Order of two Bloch levels at k = (1/2, 0, 1/2) in a rhombohedral lattice with space group R32

A particle in the infinite continuum has H = −∇² + V, with

V = −0.8 C₁ − 0.4 C₂
C₁ = sin(2x − y) − sin(x − 2y) − sin(x + y)
C₂ = cos(3x − 2y − z) + cos(3x − y + z) + cos(2x − 3y − z) + cos(2x + y + z) + cos(x − 3y + z) + cos(x + 2y − z)

The coordinates are the phases bᵢ·r of the conventional cell's reciprocal basis, so ∇² = ∂x² + ∂x∂y + ∂y² + 0.75∂z², with energies in units of ħ²b₁²/2m. Reciprocal vectors G = (h, j, l) have integer entries with j + l − h divisible by 3, and |G|² = h² + hj + j² + 0.75l².

At Bloch vector k = (1/2, 0, 1/2), sector A is even under (x, y, z) → (−x, −x + y, −z). Sector B is odd under (−x, −x + y, −z). Bound their lowest levels, E_A and E_B, and Δ = E_B − E_A.

Bounds are rounded outwards (lower ones down, upper ones up), and each term in a sum's upper bound is rounded up. Percentages, and bounds on Δ for this V, come from the printed numbers.

Term by term V ≥ −(0.8×3 + 0.4×6) = −4.8, and subdividing the cell proves V ≥ v = −2.41.

Sector A has symmetrized waves of kinetic energy 0.4375, 1.9375, 1.9375, …, of which ten are needed.

function | kinetic energy t | mean square
f₁ = cos(x/2 + z/2) | 0.4375 | 1/2
f₂ = sin(3x/2 − y − z/2) − sin(x/2 + y − z/2) | 1.9375 | 1
f₃ = sin(3x/2 − 2y + z/2) + sin(x/2 − 2y − z/2) | 3.4375 | 1
f₄ = cos(5x/2 − y + z/2) + cos(3x/2 + y + z/2) | 4.9375 | 1
f₅ = sin(5x/2 − y + z/2) − sin(3x/2 + y + z/2) | 4.9375 | 1
f₆ = cos(5x/2 − 2y − 3z/2) + cos(x/2 + 2y − 3z/2) | 6.9375 | 1
f₇ = cos(5x/2 − 3y − z/2) + cos(x/2 − 3y + z/2) | 7.9375 | 1
f₈ = cos(3x/2 − 3y) cos(3z/2) | 8.4375 | 1/4
f₉ = cos(7x/2 − 2y − z/2) + cos(3x/2 + 2y − z/2) | 9.4375 | 1
f₁₀ = cos(7x/2 − y + 3z/2) + cos(5x/2 + y + 3z/2) | 11.4375 | 1

C₁f₁ = (1/2) f₂ − (1/2) f₃ + (1/2) f₅
C₂f₁ = (1/2) f₄ + (1/2) f₆ + (1/2) f₇ + f₈ + (1/2) f₉ + (1/2) f₁₀
Vf₁ = −0.4 f₂ + 0.4 f₃ − 0.2 f₄ − 0.4 f₅ − 0.2 f₆ − 0.2 f₇ − 0.4 f₈ − 0.2 f₉ − 0.2 f₁₀

So f₁ has energy θ = 0.4375, and squared couplings (after normalization) w₂ = 0.4²×2 = 0.32, w₃ = 0.4²×2 = 0.32, w₄ = 0.2²×2 = 0.08, w₅ = 0.4²×2 = 0.32, w₆ = 0.2²×2 = 0.08, w₇ = 0.2²×2 = 0.08, w₈ = 0.4²/2 = 0.08, w₉ = 0.2²×2 = 0.08 and w₁₀ = 0.2²×2 = 0.08. W = V − v is nonnegative with mean 2.41 in f₁, so Cauchy–Schwarz gives W ≥ |Wf₁⟩⟨Wf₁|/⟨f₁, Wf₁⟩ (Aronszajn). This rank-one term lifts the lowest level of −∇² + v from −1.9725 to at least E, for any E between that and the next level, −0.4725, at which Σ w/(t + v − E) ≤ 2.41²/(E + 1.9725) − 2.41. At E = −0.67 the left side is 0.32/0.1975 + 0.32/1.6975 + 0.4/3.1975 + 0.08/5.1975 + 0.08/6.1975 + 0.08/6.6975 + 0.08/7.6975 + 0.08/9.6975 ≤ 1.621 + 0.189 + 0.126 + 0.016 + 0.013 + 0.012 + 0.011 + 0.009 = 1.997 and the right is at least 2.049, so E_A ≥ −0.67. V averages 0.2 in f₂, so f₁ + u f₂ has energy (0.4375 − 1.6 u + 4.275 u²)/(1 + 2 u²), and u = 0.21 gives E_A ≤ 0.27.

Sector B starts at t = 0.4375, 1.9375, 1.9375, …, of which ten are needed.

function | t | mean square
g₁ = sin(x/2 + z/2) | 0.4375 | 1/2
g₂ = cos(3x/2 − y − z/2) − cos(x/2 + y − z/2) | 1.9375 | 1
g₃ = cos(3x/2 − 2y + z/2) − cos(x/2 − 2y − z/2) | 3.4375 | 1
g₄ = cos(5x/2 − y + z/2) − cos(3x/2 + y + z/2) | 4.9375 | 1
g₅ = sin(5x/2 − y + z/2) + sin(3x/2 + y + z/2) | 4.9375 | 1
g₆ = sin(5x/2 − 2y − 3z/2) + sin(x/2 + 2y − 3z/2) | 6.9375 | 1
g₇ = sin(5x/2 − 3y − z/2) − sin(x/2 − 3y + z/2) | 7.9375 | 1
g₈ = cos(3x/2 − 3y) sin(3z/2) | 8.4375 | 1/4
g₉ = sin(7x/2 − 2y − z/2) + sin(3x/2 + 2y − z/2) | 9.4375 | 1
g₁₀ = sin(7x/2 − y + 3z/2) + sin(5x/2 + y + 3z/2) | 11.4375 | 1

C₁g₁ = (1/2) g₂ + (1/2) g₃ − (1/2) g₄
C₂g₁ = −(1/2) g₅ − (1/2) g₆ + (1/2) g₇ + g₈ + (1/2) g₉ + (1/2) g₁₀
Vg₁ = −0.4 g₂ − 0.4 g₃ + 0.4 g₄ + 0.2 g₅ + 0.2 g₆ − 0.2 g₇ − 0.4 g₈ − 0.2 g₉ − 0.2 g₁₀

Here θ = 0.4375, and w₂ = 0.4²×2 = 0.32, w₃ = 0.4²×2 = 0.32, w₄ = 0.4²×2 = 0.32, w₅ = 0.2²×2 = 0.08, w₆ = 0.2²×2 = 0.08, w₇ = 0.2²×2 = 0.08, w₈ = 0.4²/2 = 0.08, w₉ = 0.2²×2 = 0.08 and w₁₀ = 0.2²×2 = 0.08. Now W has mean 2.41, and E = −0.67 lies between −1.9725 and −0.4725. The sum is 0.32/0.1975 + 0.32/1.6975 + 0.4/3.1975 + 0.08/5.1975 + 0.08/6.1975 + 0.08/6.6975 + 0.08/7.6975 + 0.08/9.6975 ≤ 1.621 + 0.189 + 0.126 + 0.016 + 0.013 + 0.012 + 0.011 + 0.009 = 1.997, against 2.41²/1.3025 − 2.41 ≥ 2.049, so E_B ≥ −0.67. V averages −0.2 in g₂, so g₁ + u g₂ has energy (0.4375 − 1.6 u + 3.475 u²)/(1 + 2 u²), and u = 0.26 gives E_B ≤ 0.23.

So far −0.94 ≤ Δ ≤ 0.9, which leaves the order open. Now let P project on a sector's n functions of least kinetic energy, listed above or not. Ritz's upper bound ignores the rest. Schur's lower bound keeps the couplings to them, but lowers V to −2.41 among them. Aronszajn's lowers W = V + 2.41 ≥ 0 to WP(PWP)⁻¹PW, and also bounds the second level, which Temple's inequality needs.

sector | n | Ritz (upper) | Schur | Aronszajn | Temple | (upper − best lower)/splitting | time
A | 1 | 0.44 | −0.83 | −0.67 | no bound | 7420% | 4 ms
A | 3 | 0.26 | −0.28 | −0.18 | no bound | 2941% | 4 ms
A | 7 | 0.13 | −0.07 | −0.05 | −0.65 | 1203% | 5 ms
A | 19 | 0.058 | −0.007 | −0.002 | −0.279 | 401% | 6 ms
A | 46 | 0.0116 | 0.0095 | 0.0095 | −0.0121 | 14% | 12 ms
A | 106 | 0.00991 | 0.00977 | 0.00977 | 0.00747 | 0.94% | 34 ms
A | 237 | 0.00978639 | 0.00978595 | 0.00978595 | 0.00977234 | 0.0029% | 0.1 s
B | 1 | 0.44 | −0.83 | −0.67 | no bound | 7420% | 4 ms
B | 3 | 0.22 | −0.20 | −0.14 | no bound | 2407% | 5 ms
B | 7 | 0.14 | −0.10 | −0.07 | −0.70 | 1404% | 5 ms
B | 19 | 0.029 | −0.016 | −0.014 | −0.207 | 287% | 8 ms
B | 46 | −0.0030 | −0.0056 | −0.0055 | −0.0278 | 17% | 16 ms
B | 106 | −0.00507 | −0.00519 | −0.00519 | −0.00677 | 0.80% | 46 ms
B | 237 | −0.00517272 | −0.00517328 | −0.00517328 | −0.00518867 | 0.0037% | 0.2 s

Hence −0.01495967 ≤ Δ ≤ −0.01495867, and B is lower. The table's percentages take the splitting as 0.01495917. Among all the levels at this k (uncertified), E_A is band 2 and E_B is band 1.

First-order perturbation theory gives Δ = 0, missing the splitting. Second order gives 0.4375 − 0.32/1.5 − 0.32/3 − 0.4/4.5 − 0.08/6.5 − 0.08/7.5 − 0.08/8 − 0.08/9 − 0.08/11 ≈ −0.02052 for A, which is provably too low, by about 203% of |Δ|. For B it gives 0.4375 − 0.32/1.5 − 0.32/3 − 0.4/4.5 − 0.08/6.5 − 0.08/7.5 − 0.08/8 − 0.08/9 − 0.08/11 ≈ −0.02052, which is provably too low, by about 103% of |Δ|.

By Hellmann–Feynman, ⟨C⟩ is a level's slope in that term's amplitude. Every term has mean 0 in f₁ and g₁. The means in the converged states are uncertified, and the last column is proved.

term | mean in state A | in state B | Δ without the term
C₁ | 0.88 | 0.90 | [0.00454, 0.00455]
C₂ | 0.26 | 0.29 | [−0.000001, 0.000001]

Removing C₁ reverses the order.